A two-dimensional donor at the focus of a hard ellipse

Let r₁ and r₂ be the distances from z = −0.5 and z = 0.5 on the axis. An electron is kept to r₁ + r₂ < 5, with ψ = 0 on the boundary and H = −½∇² − 1/r₂, in effective atomic units. Enclose E, the lowest level that is even in y, in the continuum (y, z) plane.

Bounds are rounded outwards (lower ones down, upper ones up), as are the least and greatest ratios before they are added. Gaps come from the printed numbers.

Removing the wall gives E ≥ −2. The disc of radius 2 about the nucleus fits inside, so a local-energy bound in it gives E ≤ −1.981. The disc of radius 3 contains the cavity, so a local-energy bound in it gives E ≥ −2.000.

With ξ, η = (r₁ ± r₂) and ψ = f(ξ)g(η), 2r₁r₂(H − ε)ψ/ψ = α(ξ) + β(η), where
  αf = (1 − ξ²)f″ − ξf′ − (½εξ² + ξ)f,
  βg = (η² − 1)g″ + ηg′ + (½εη² − η)g.
For positive f and g that vanish at the wall, min α + min β ≥ 0 proves E ≥ ε, and max α + max β ≤ 0 proves E ≤ ε, since (H − ε)ψ/ψ then has one sign (Barta). Put ξ = 1 + 4t in f and η = 1 − 2t in g, with derivatives in t from now on. When a quotient's numerator and denominator are expanded in t^j(1 − t)^(n − j), it is a weighted mean of the ratios of their coefficients.

At ε = −2.5:
  αf = −(½t + t²)f″ − (0.25 + t)f′ + (0.25 + 6t + 20t²)f, and a finite α needs f″(1) = −(5/6)f′(1),
  f = (1 − t)(123 − 377t + 555t² − 463t³ + 225t⁴ − 57t⁵ + 6t⁶) = 123 − 500t + 932t² − 1018t³ + 688t⁴ − 282t⁵ + 63t⁶ − 6t⁷,
  α = (155.75 − 129.25t − 346.75t² − 663.25t³ + 4205.25t⁴ − 6086.75t⁵ + 3865.5t⁶ − 1104t⁷ + 120t⁸)/(123 − 377t + 555t² − 463t³ + 225t⁴ − 57t⁵ + 6t⁶),
  with ratios 155.75/123 ≈ 1.2663, 1116.75/607 ≈ 1.8398, 3109.5/1360 ≈ 2.2864, 3264/1838 ≈ 1.7758, 2066.5/1650 ≈ 1.2524, 1365/1006 ≈ 1.3569, 649.75/407 ≈ 1.5964, 132.25/101 ≈ 1.3094, 16.5/12 ≈ 1.3750.
  βg = −(t − t²)g″ − (0.5 − t)g′ − (2.25 − 7t + 5t²)g,
  g = 7 − 14t + 13t² − 6t³ + t⁴,
  β = (−8.75 + 27.5t − 65.25t² + 106.5t³ − 93.25t⁴ + 37t⁵ − 5t⁶)/(7 − 14t + 13t² − 6t³ + t⁴),
  with ratios −8.75/7 ≈ −1.2500, −25/28 ≈ −0.8929, −59/48 ≈ −1.2292, −54.5/46 ≈ −1.1848, −21.5/26 ≈ −0.8269, −6/8 ≈ −0.7500, −1.25/1 ≈ −1.2500.
Since 1.252 − 1.250 > 0, E ≥ −2.5.

At ε = −1.5:
  αf = −(½t + t²)f″ − (0.25 + t)f′ − (0.25 − 2t − 12t²)f,
  f = (1 − t)(60 − 137t + 168t² − 123t³ + 57t⁴ − 15t⁵ + 2t⁶) = 60 − 197t + 305t² − 291t³ + 180t⁴ − 72t⁵ + 17t⁶ − 2t⁷,
  α = (34.25 − 57t + 64t² − 258.25t³ + 704.75t⁴ − 889.75t⁵ + 555.5t⁶ − 176t⁷ + 24t⁸)/(60 − 137t + 168t² − 123t³ + 57t⁴ − 15t⁵ + 2t⁶),
  with ratios 34.25/60 ≈ 0.571, 217/343 ≈ 0.633, 624/889 ≈ 0.702, 846.75/1368 ≈ 0.619, 776/1367 ≈ 0.568, 549.75/908 ≈ 0.605, 254.25/392 ≈ 0.649, 52.5/101 ≈ 0.520, 1.5/12 ≈ 0.125.
  βg = −(t − t²)g″ − (0.5 − t)g′ − (1.75 − 5t + 3t²)g,
  g = 7 − 13t + 11t² − 5t³ + t⁴,
  β = (−5.75 + 11.75t − 23.75t² + 43.75t³ − 43.75t⁴ + 20t⁵ − 3t⁶)/(7 − 13t + 11t² − 5t³ + t⁴),
  with ratios −5.75/7 ≈ −0.821, −22.75/29 ≈ −0.784, −51.25/51 ≈ −1.005, −48.75/49 ≈ −0.995, −23.75/27 ≈ −0.880, −7/8 ≈ −0.875, −0.75/1 ≈ −0.750.
Since 0.71 − 0.75 < 0, E ≤ −1.5.

Polynomials fitted to flatten α and β do better, and are checked exactly. Numerical solutions guide the fits and each ε. The ranges are taken at ε ≈ E, and gaps are relative to the free level's binding 2. Degrees 2, 3 and 4 gave no enclosure.
degree | range of α | range of β | lower | upper | relative gap | seconds
6 | 0.13 | 3.1e-4 | −2.18 | −1.83 | 0.18 | 0.2
8 | 0.0035 | 1.8e-6 | −1.9963 | −1.9887 | 0.0038 | 0.2
11 | 5.4e-6 | 2.9e-10 | −1.992780 | −1.992767 | 6.5e-6 | 0.2
15 | 2.4e-10 | 1.1e-15 | −1.99277352522 | −1.99277352470 | 2.6e-10 | 0.3
α and β approach the separation constants 0.9977 and −0.9977 (uncertified).

Varying the wall's ξ:
wall's ξ | lower | upper
3.8 | −1.9400 | −1.9399
5 | −1.9928 | −1.9927
6.6 | −1.9996 | −1.9995
8.2 | −2.0000 | −1.9999